The transverse-field Ising model on an 11-site fragment of the face-centred cubic lattice, at Γ = 4

With Pauli matrices on 11 sites, H = C − Γ Σ Xᵢ and C = Σ J ZᵢZⱼ over 24 bonds:
J = 2 on 7–11
J = 1 on 1–2, 1–3, 2–3, 4–5, 4–6, 4–7, 5–7, 5–8, 6–7, 6–8, 7–9, 7–10, 8–9, 8–10
J = −1 on 1–4, 2–4, 3–4, 5–6, 5–9, 6–10, 9–10, 9–11, 10–11
Bound the lowest energy E₀.

Bounds are rounded outwards (lower ones down, upper ones up), and the values g(b) are rounded down before they are summed. Errors come from the printed bounds.

C is least, −19, in 6 configurations, such as {1,2,4,7,8} down, which frustrates 1–2, 3–4, 4–7. So −19 − 11×4 = −63 ≤ E₀ ≤ −44, the energy with every X = 1. Give each site half of its bonds' energy, of size at most ½Σ|J|. Xᵢ anticommutes with that, so E₀ ≥ −3×√(4² + 1.5²) − 2×√(4² + 2²) − 4×√(4² + 2.5²) − √(4² + 3²) − √(4² + 3.5²) ≥ −50.944.

No off-diagonal element is positive, so E₀ ≥ min Hψ/ψ over configurations, for any ψ > 0 (Barta). Take ψ = r^(C/2) with r = 0.89. If flipping site i raises C by 2bᵢ, then Hψ/ψ = Σ g(bᵢ) with g(b) = −b/2 − 4×0.89ᵇ, which is at least −5.27 at b = 7, −4.988 at 6, −4.734 at 5, −4.51 at 4, −4.32 at 3, −4.169 at 2, −4.06 at 1, −4 at 0, −3.995 at −1, −4.05 at −2, −4.175 at −3, −4.376 at −4, −4.664 at −5, −5.049 at −6, −5.544 at −7. The worst configuration at each value of C:
C | configurations | down spins of the worst | Hψ/ψ
−19 | 6 | {1,2,4,7,8} | 5g(5) + 2g(4) + g(2) + 3g(1) ≥ −49.039
−17 | 14 | {1,2,3,4,7,8} | 5g(5) + 3g(4) + 3g(−1) ≥ −49.185
−15 | 8 | {1,2,7,8} | g(7) + 2g(5) + 2g(4) + 3g(3) + 2g(−1) + g(−2) ≥ −48.758
−11 | 26 | {4,7,8} | 5g(5) + 2g(4) + g(−2) + 3g(−3) ≥ −49.265
−9 | 94 | {1,2,3,7,8} | g(7) + 2g(5) + 2g(4) + 2g(3) + 3g(−3) + g(−4) ≥ −49.299
−7 | 116 | {1,2,3,4,8} | g(6) + g(4) + 4g(3) + g(0) + 3g(−1) + g(−5) ≥ −47.427
−5 | 108 | {1,2,7,8,9} | g(5) + 3g(3) + 2g(2) + g(1) + 2g(−1) + g(−2) + g(−5) ≥ −46.796
−3 | 250 | {1,2,3,5,6,9,10} | 2g(5) + g(4) + 2g(3) + g(1) + g(−2) + 3g(−3) + g(−4) ≥ −47.629
−1 | 398 | {4,5,7,8} | g(5) + g(4) + 3g(3) + g(2) + 3g(−3) + g(−4) + g(−5) ≥ −47.938
1 | 336 | {1,2,3,7,8,9} | g(5) + 2g(3) + 2g(2) + g(1) + 3g(−3) + g(−4) + g(−5) ≥ −47.337
3 | 248 | {4,5,7} | g(4) + 2g(3) + 2g(1) + g(−2) + 4g(−3) + g(−4) ≥ −46.396
5 | 214 | {1,2,3,8} | g(4) + 2g(3) + 2g(1) + g(0) + 3g(−3) + g(−6) + g(−7) ≥ −48.388
7 | 130 | {1,2,3,5,9,10} | 2g(3) + g(2) + g(1) + g(−1) + 3g(−3) + 2g(−4) + g(−5) ≥ −46.805
9 | 52 | {4,6,7,8,9} | g(2) + 3g(1) + g(0) + 3g(−3) + g(−4) + 2g(−5) ≥ −46.578
11 | 28 | {1,2,3,8,9} | g(2) + 2g(1) + g(−1) + g(−2) + 4g(−3) + g(−5) + g(−6) ≥ −46.747
13 | 16 | {1,2,3} | 2g(1) + g(0) + 2g(−1) + 3g(−3) + g(−4) + g(−6) + g(−7) ≥ −47.604
15 | 4 | {1,2,3,9} | 3g(−1) + 2g(−2) + 4g(−3) + g(−5) + g(−6) ≥ −46.498
So Barta's bound is E₀ ≥ −49.299.

The eigenvector certifies −46.13828 ≤ E₀ ≤ −46.13827. It has mean X ≈ 0.93, and weight ≈ 0.041 on the 6 minima of C. Optimized Barta and Rayleigh bounds, with sizes counted after symmetry, and errors from that upper end relative to the 2.13827 that it gains below −44:
  log ψ ∝ C (1 parameter): −49.287 (147%) and −46.057 (3.8%)
  a weight per bond (13 parameters): −47.253 (52%) and −46.099 (1.8%)
  + ZᵢZⱼ at distance 2 (22 parameters, 0.1 s): −46.493 (17%) and −46.1356 (0.12%)
  + all ZᵢZⱼ (25 parameters): −46.481 (16%) and −46.1356 (0.12%)
  + any function of each bᵢ (44 parameters, 0.3 s): −46.189 (2.4%) and −46.13818 (<0.01%)
Minimizing ⟨H⟩ subject only to ⟨O†O⟩ ≥ 0 needs no enumeration. It gives −46.294 (7.3%; 82 moments) with O spanned by 1 and single Paulis, −46.294 (7.3%; 222 moments) with bond ZZ too and −46.13927 (0.047%; 1450 moments, 2 s) with all bond strings.

The two simple lower bounds at other fields, each retuned, with wC shared out among the sites and the rest bounded by C's minimum:
Γ | w | anticommutation ≥ | r | Barta ≥ | E₀ ≤
0.25 | 0.15 | −20.84 | 0.571 | −19.64 | −19.26
1 | 0.5 | −26.30 | 0.723 | −23.23 | −21.98
3 | 1 | −41.75 | 0.862 | −39.56 | −36.26
10 | 1 | −113.00 | 0.9502 | −112.19 | −110.71